Entropy of a four-state model with exclusions up to second neighbours on the square lattice

Each site of the infinite square lattice is in one of the states a, b, c, d. Nearest neighbours may not form the pairs bb, cc, cd or dd, and diagonal neighbours may not form the pairs bc, bd or cd, in either order. All allowed configurations have weight 1. Bound κ = lim Z^(1/N), where Z sums these weights on a rectangle of N sites with free boundaries. The entropy per site is ln κ.

Bounds are rounded outwards (lower ones down, upper ones up), and the gaps between them come from the printed numbers.

Let λₙ and μₙ be the growth factors of Z per row on an open strip and on a cylinder, with rows of n sites. Building Z column by column instead uses a matrix S that is symmetric, because the weights are mirror symmetric. Rayleigh's principle for S, with half of a strip as trial vector, gives κ^(n−m) ≥ λₙ/λₘ for odd m < n, and tr Sⁿ gives κⁿ ≤ μₙ for even n (Calkin–Wilf).

Each growth factor is the top eigenvalue of a transfer matrix T. Rows equivalent under spatial symmetry or exchanging c with d form one class, as do those joined by a slash, which continue alike. Entry (i, j) sums the weights of all rows of class j that can follow one of class i. Rows that are forbidden, or that nothing can follow, are left out.

Strip of 1, on a, b, c: T = [1 1 2; 1 0 2; 1 1 0] has the characteristic factor x³ − x² − 5x − 2, so λ₁ ≈ 2.9354.
Strip of 2, on aa, ab, ac/bc: T = [1 2 8; 1 1 4; 1 1 2] has the characteristic factor x³ − 4x² − 9x − 2, so λ₂ ≈ 5.6543. Closing it changes nothing, so μ₂ = λ₂.
Strip of 3, on aaa, aab, aac, aba, abc/cac/cbc, aca/acb/bcb, bab, bac, cad/cbd: T = [1 2 4 1 8 8 1 4 4; 1 1 4 1 8 0 0 2 4; 1 2 2 0 0 4 1 2 0; 1 2 0 0 0 8 1 0 0; 1 2 0 0 0 4 1 0 0; 1 0 2 1 4 0 0 0 0; 1 0 4 1 8 0 0 0 4; 1 1 2 0 0 0 0 2 0; 1 2 0 0 0 0 1 0 0] maps (59, 39, 27, 26, 20, 18, 33, 15, 14) to (724, 478, 326, 314, 242, 219, 409, 182, 170), so 326/27 ≤ λ₃ ≤ 409/33. Numerically, λ₃ ≈ 12.183.
Cylinder of 3, on aaa, aab, aac, abc: T = [1 3 6 12; 1 2 2 4; 1 1 2 2; 1 1 1 1] has the characteristic factor x⁴ − 6x³ − 16x² + 17x − 2, so μ₃ ≈ 7.7800.
Strip of 4, on aaaa, aaab, aaac, aaba, aabc, aaca/aacb, abab, abac/caac/caad, abca/abcb/acac/acbc/bcac/bcbc, acab/bacb, acad/acbd/bcad/bcbd, baab, baac/babc, cabc/cabd: T = [1 2 4 2 4 8 2 8 24 8 16 1 8 8; 1 1 4 2 4 4 1 8 12 0 8 0 4 8; 1 2 2 1 2 6 1 0 6 6 4 1 4 0; 1 2 2 1 2 4 1 0 12 4 8 1 4 0; 1 2 2 1 2 2 1 0 6 2 4 1 4 0; 1 1 3 1 1 2 1 4 6 0 0 0 2 2; 1 1 2 1 2 4 1 0 12 0 8 0 4 0; 1 2 0 0 0 4 0 0 0 4 0 1 0 0; 1 1 1 1 1 2 1 0 6 0 0 0 2 0; 1 0 3 1 1 0 0 4 0 0 0 0 0 2; 1 1 1 1 1 0 1 0 0 0 0 0 2 0; 1 0 4 2 4 0 0 8 0 0 0 0 0 8; 1 1 2 1 2 2 1 0 6 0 4 0 4 0; 1 2 0 0 0 2 0 0 0 2 0 1 0 0] maps (29, 18, 13, 15, 11, 9, 13, 5, 7, 5, 5, 9, 10, 4) to (738, 458, 336, 370, 280, 233, 323, 130, 179, 122, 119, 227, 243, 102), so 119/5 ≤ λ₄ ≤ 130/5. Numerically, λ₄ ≈ 25.247.
Cylinder of 4, on aaaa, aaab, aaac, aabc/abcb/acac/acbc/bcbc, abab, abac, acad/acbd/bcbd: T = [1 4 8 40 2 8 16; 1 3 4 20 1 2 8; 1 2 4 10 1 2 0; 1 2 2 10 1 0 0; 1 2 4 20 1 0 8; 1 1 2 0 0 2 0; 1 2 0 0 1 0 0] maps (17, 9, 6, 5, 9, 2, 2) to (367, 197, 122, 106, 184, 42, 44), so 122/6 ≤ μ₄ ≤ 44/2. Numerically, μ₄ ≈ 21.217.

Each eigenvalue lies between a Rayleigh quotient and the largest ratio (Tv)ᵢ/vᵢ of a positive vector (Collatz–Wielandt), and what follows uses those enclosures unrounded, or the exact values. The table takes the best m, and gives the least gap so far in ln κ over the entropy, Δ ≈ 0.74 per site. The time at n = 5 includes finding μ₅.
n | m | κ ≥ | κ ≤ | gap/Δ | time
2 | 1 | 1.9262 | 2.3779 | 28% | <0.01 s
3 | 1 | 2.0372 | – | 21% | <0.01 s
4 | 3 | 2.0723 | 2.1462 | 4.7% | <0.01 s
5 | 3 | 2.0870 | – | 3.8% | 0.01 s
6 | 5 | 2.0926 | 2.1143 | 1.4% | 0.04 s
7 | 5 | 2.0945 | – | 1.3% | 0.05 s
8 | 7 | 2.0956 | 2.1054 | 0.63% | 1 s
9 | 7 | 2.0959 | – | 0.61% | 1 s

Parity matters here: λ₃/λ₂ = 2.155 exceeds κ and μ₃^(1/3) = 1.981 is below κ. The trial vector may also weight the states a, b, c, d along each side of the strip: (4, 3, 2, 2) lifts √(λ₃/λ₁) from 2.0372 to 2.0721, and (5, 15, 2, 2) lifts √(λ₅/λ₃) from 2.0870 to 2.0943.

Altogether 2.0959 ≤ κ ≤ 2.1054, so 0.7399 ≤ ln κ ≤ 0.7446. With activities exp(∓0.2) for state a, μ₈ gives κ ≤ 1.8876 and κ ≤ 2.3750. By convexity, with κ ≥ 2.0959, its share ρ of the sites obeys 0.52 ≤ ρ ≤ 0.63.